Certifying the spin gap of [5]radialene in the Pariser–Parr–Pople model

The molecule is C₁₀H₁₀, with the SMILES C=C1C(=C)C(=C)C(=C)C1=C. Its 10 carbons, numbered in that order, have one π orbital each, and the 10 bonds are 1–2–3–4, 5–6, 7–8, 9–10, 2–9, 3–5, 5–7 and 7–9. The Hamiltonian is H = −t Σ hᵢⱼ + U Σ nᵢ↑nᵢ↓ + Σ Vᵢⱼ(nᵢ − 1)(nⱼ − 1), where hᵢⱼ = Σσ (c†ᵢσ cⱼσ + h.c.) hops along a bond. Here t = 2.4 eV and U = 11.26 eV. The geometry is idealized as flat, with bonds of 1.4 Å, regular rings and radial bonds from the rings. The last sum has each pair of atoms once. At r Å apart, Vᵢⱼ is Ohno's form U/√(1 + (Ur/14.4)²) rounded to 0.01 eV, which at the shortest distances gives 7.59 eV at 1.40 Å, 5.54 eV at 2.265 Å and 5.14 eV at 2.49 Å.

For 10 π electrons in this finite lattice model, E(S) is the lowest energy with total spin S. Which spin lies lowest, and by how much?

Bounds are rounded outwards (lower ones down, upper ones up). Gaps and percentages come from the rounded numbers.

The Hückel levels are −5.7941, −3.2536 (twice), −1.1454 (twice), 0.9941, 1.7703 (twice) and 5.0287 (twice) eV, so 10 free electrons close a shell below a gap of 2.1395 eV. The odd ring on atoms 2, 3, 5, 7 and 9 puts the graph outside Lieb's theorem. The table has the first four of the six possible spins.

S | multiplets | free electrons | E(S) ≤ (Lanczos vector)
0 | 19,404 | −29.18 | −20.716
1 | 29,700 | −27.04 | −18.926
2 | 12,375 | −24.13 | −16.838
3 | 1,925 | −19.11 | −13.499

The trial states suggest Δ = E(1) − E(0) ≈ 1.790 eV, but a positive lower bound on Δ needs a lower bound on E(1) above −20.716 eV. We minimize ⟨H⟩ over moments for which ⟨A†B⟩ is a positive semidefinite matrix, and verify the dual solution in interval arithmetic. The sector enters as ⟨A†Z⟩ = 0 for Z = Σnᵢ − 10 and the total Sᶻ − S and S⁺, which annihilate a multiplet's top state. Moments are averaged over the 10 permutations of the atoms that preserve H. Rung 0 draws A and B from 1, cᵢσ, nᵢ, nᵢ↑nᵢ↓, cᵢ↑cᵢ↓ and the spins Sᵢ, and each later rung adds a family, all together with adjoints, spin-rotated images and i ↔ j.

rung | added | moments | seconds | E(0) ≥ | E(1) ≥ | Δ ≥ | Δ ≤
0 | – | 49 and 85 | 0.2 | −29.184 | −27.045 | −6.329 | 10.258
1 | nᵢ↓cᵢ↑ on the 10 atoms | 66 and 119 | 0.2 | −24.229 | −23.167 | −2.451 | 5.303
2 | c†c and cc on all 45 pairs (the D, Q and G conditions) | 370 and 907 | 26 | −20.953 | −19.447 | 1.269 | 2.027
3 | Sᶻᵢcⱼ↑ + S⁻ᵢcⱼ↓ on the 10 bonds | 406 and 979 | 26 | −20.950 | −19.432 | 1.284 | 2.024
4 | nᵢcⱼ↑ on the 10 bonds | 469 and 1108 | 28 | −20.937 | −19.391 | 1.325 | 2.011
5 | c†ⱼ↓cᵢ↑cᵢ↓ on the 10 bonds | 556 and 1282 | 31 | −20.925 | −19.383 | 1.333 | 1.999
6 | Sᶻᵢcₖ↑ + S⁻ᵢcₖ↓ on the 15 pairs i, k two bonds apart | 729 and 1656 | 41 | −20.911 | −19.354 | 1.362 | 1.985

Rung 2 is the first to prove Δ > 0, and the last bracket is 35% as wide as the expected gap. For the other spins, rung 2 without the condition on S⁺ gives E(S) ≥ −17.253 eV for all S ≥ 2. So the ground state is a singlet, and these bounds put every other spin at least 1.362 eV higher. The differences of each rung's two lower bounds, 1.062, 1.506, 1.518, 1.546, 1.542 and 1.557 eV from rung 1 on, are only estimates. At rung 6, a rotation-invariant mixture with only ⟨S²⟩ ≥ 2 has 729 moments and gives E(1) ≥ −20.261 eV, a loss of 0.907 eV. Keeping Sᶻ = 1 but dropping the condition on S⁺ gives −19.362 eV, a loss of 0.008 eV.

Some uncertified moments at rung 6, beside the symmetry-averaged trial states', are:

moment | S = 0, optimum | S = 0, trial | S = 1, optimum | S = 1, trial
⟨Sᶻ₁⟩ | 0.000 | 0.000 | 0.179 | 0.178
⟨Sᶻ₂⟩ | 0.000 | 0.000 | 0.021 | 0.022
⟨h₁₂⟩ | 1.584 | 1.622 | 1.251 | 1.275
⟨h₂₃⟩ | 0.695 | 0.666 | 0.836 | 0.816
electrons per orbital at −3.2536 | 1.942 | 1.944 | 1.905 | 1.901
electrons per orbital at −1.1454 | 1.835 | 1.858 | 1.445 | 1.463
electrons per orbital at 0.9941 | 0.190 | 0.156 | 0.715 | 0.672
electrons per orbital at 1.7703 | 0.106 | 0.100 | 0.266 | 0.275

For the plain Hubbard model on the same graph, in units of t, the first rungs give these lower bounds on Δ.

model | E(0) ≤ | E(1) ≤ | difference | rung 1 | rung 2 | rung 3 | rung 4 | rung 5 | rung 6
Hubbard, U = 1t | −9.896 | −9.149 | 0.747 | 0.424 | 0.688 | 0.700 | 0.702 | 0.708 | 0.713
Hubbard, U = 2t | −8.084 | −7.466 | 0.618 | −0.004 | 0.426 | 0.464 | 0.469 | 0.480 | 0.501
Hubbard, U = 4t | −5.585 | −5.144 | 0.441 | −0.523 | 0.007 | 0.115 | 0.130 | 0.149 | 0.202